Sharing the field among bonds: the XYZ model in a field on an infinite two-leg ladder

Each site has a spin ½ with Pauli matrices X, Y, Z, and a string is a product of these. H is the sum of h over all shifts of the site numbers by multiples of 2. Enclose the ground-state energy per cell, e₀, for
  (a) h = 2X₁X₂ − 2Y₁Y₂ + Z₁Z₂ − 4X₁X₃ − Y₁Y₃ − 4X₂X₄ − Y₂Y₄ − 6Z₁ − 6Z₂
  (b) h = −8X₁X₂ − 3Y₁Y₂ + Z₁Z₂ − 10X₁X₃ − 5Y₁Y₃ − Z₁Z₃ − 16X₂X₄ − 6Y₂Y₄ + 2Z₂Z₄ − 18Z₁ − 30Z₂
  (c) h = −4X₁X₂ − Y₁Y₂ − 4X₁X₃ − Y₁Y₃ − 4X₂X₄ − Y₂Y₄ − 6Z₁ − 6Z₂
  (d) h = 2X₁X₂ − Y₁Y₂ + 2Z₁Z₂ − 2X₁X₃ − Y₁Y₃ − 2X₂X₄ − Y₂Y₄ − 6Z₁ − 6Z₂

Bounds are rounded outwards (lower ones down, upper ones up). Percentages come from the rounded numbers as printed.

(a) Giving each term its own lowest eigenvalue, e₀ ≥ −27. On one bond, ZZ = q = ±1 is conserved, so YY = −qXX and the second Z is q times the first. That leaves two anticommuting strings, so xXX + yYY + zZZ with fields −b and −b′ has the lowest level qz − √((x − qy)² + (b + qb′)²), listed below for q = 1 and then −1. Each site's field may be divided among its bonds so as to raise the total. Split h, up to shifts, into the left sides of
  2X₁X₂ − 2Y₁Y₂ + Z₁Z₂ − 2Z₁ − 2Z₂ ≥ min(1 − √(4² + 4²), −1 − √(0² + 0²)) = 1 − 4√2
  −4X₁X₃ − Y₁Y₃ − 2Z₁ − 2Z₃ ≥ min(−√(3² + 4²), −√(5² + 0²)) = −5
  −4X₂X₄ − Y₂Y₄ − 2Z₂ − 2Z₄ ≥ −5
So e₀ ≥ −9 − 4√2 ≥ −14.6569.

For an upper bound, take the state (unnormalized, with Z = 1 on ↑), repeated every two sites:
  6|↑↑⟩ + 3|↑↓⟩ − 3|↓↑⟩ − 2|↓↓⟩ on sites 1 and 2, with ⟨X₁⟩ = −24/29, ⟨Y₁⟩ = ⟨Y₂⟩ = 0, ⟨Z₁⟩ = ⟨Z₂⟩ = 16/29, ⟨X₂⟩ = 24/29, ⟨X₁X₂⟩ = −21/29, ⟨Y₁Y₂⟩ = 3/29, ⟨Z₁Z₂⟩ = 11/29
A term's mean is the product of its parts' means in the blocks. This gives ⟨h⟩ = 2·(−21/29) − 2·(3/29) + 11/29 − 4·(−24/29)·(−24/29) − 4·(24/29)·(24/29) − 6·(16/29) − 6·(16/29) ≤ −13.3757.

Hence −14.6569 ≤ e₀ ≤ −13.3757, a gap of 9.6% of the trial energy's depth below the spectrum's mean (at 0). A ring of 12 sites gives −13.423 (uncertified).

(b) Term by term, e₀ ≥ −100. Split h, up to shifts, into the left sides of
  −8X₁X₂ − 3Y₁Y₂ + Z₁Z₂ − 6Z₁ − 6Z₂ ≥ min(1 − √(5² + 12²), −1 − √(11² + 0²)) = −12
  −10X₁X₃ − 5Y₁Y₃ − Z₁Z₃ − 6Z₁ − 6Z₃ ≥ min(−1 − √(5² + 12²), 1 − √(15² + 0²)) = −14
  −16X₂X₄ − 6Y₂Y₄ + 2Z₂Z₄ − 12Z₂ − 12Z₄ ≥ min(2 − √(10² + 24²), −2 − √(22² + 0²)) = −24
So e₀ ≥ −50.

Both values of q tie on every bond, as these fields are tuned to make a product state exact. With ⟨Z⟩ = 2/3 and ⟨X⟩ = √5/3 on every site, ⟨h⟩ = −34·(5/9) + 2·(4/9) − 48·(2/3) = −50. The bounds meet, so e₀ = −50.

(c) Term by term, e₀ ≥ −27. Split h, up to shifts, into the left sides of
  −4X₁X₂ − Y₁Y₂ − 2Z₁ − 2Z₂ ≥ min(−√(3² + 4²), −√(5² + 0²)) = −5
  −4X₁X₃ − Y₁Y₃ − 2Z₁ − 2Z₃ ≥ −5
  −4X₂X₄ − Y₂Y₄ − 2Z₂ − 2Z₄ ≥ −5
So e₀ ≥ −15.

With ⟨Z⟩ = 1/2 and ⟨X⟩ = √3/2 on every site, ⟨h⟩ = −12·(3/4) − 12·(1/2) = −15. The bounds meet, so e₀ = −15.

(d) Term by term, e₀ ≥ −23. Split h, up to shifts, into the left sides of
  2X₁X₂ − Y₁Y₂ + 2Z₁Z₂ − 3Z₁ − 3Z₂ ≥ min(2 − √(3² + 6²), −2 − √(1² + 0²)) = 2 − 3√5
  −2X₁X₃ − Y₁Y₃ − (3/2)Z₁ − (3/2)Z₃ ≥ min(−√(1² + 3²), −√(3² + 0²)) = −√10
  −2X₂X₄ − Y₂Y₄ − (3/2)Z₂ − (3/2)Z₄ ≥ −√10
So e₀ ≥ 2 − 3√5 − 2√10 ≥ −11.0328.

For an upper bound, take the state, repeated every two sites:
  6|↑↑⟩ − 2|↑↓⟩ + 2|↓↑⟩ − |↓↓⟩ on sites 1 and 2, with ⟨X₁⟩ = 28/45, ⟨Y₁⟩ = ⟨Y₂⟩ = 0, ⟨Z₁⟩ = ⟨Z₂⟩ = 7/9, ⟨X₂⟩ = −28/45, ⟨X₁X₂⟩ = −4/9, ⟨Y₁Y₂⟩ = 4/45, ⟨Z₁Z₂⟩ = 29/45
This gives ⟨h⟩ = 2·(−4/9) − 4/45 + 2·(29/45) − 2·(28/45)·(28/45) − 2·(−28/45)·(−28/45) − 6·(7/9) − 6·(7/9) ≤ −10.5708.

Hence −11.0328 ≤ e₀ ≤ −10.5708, a gap of 4.4% of the trial energy's depth below the spectrum's mean (at 0). A ring of 12 sites gives −10.676.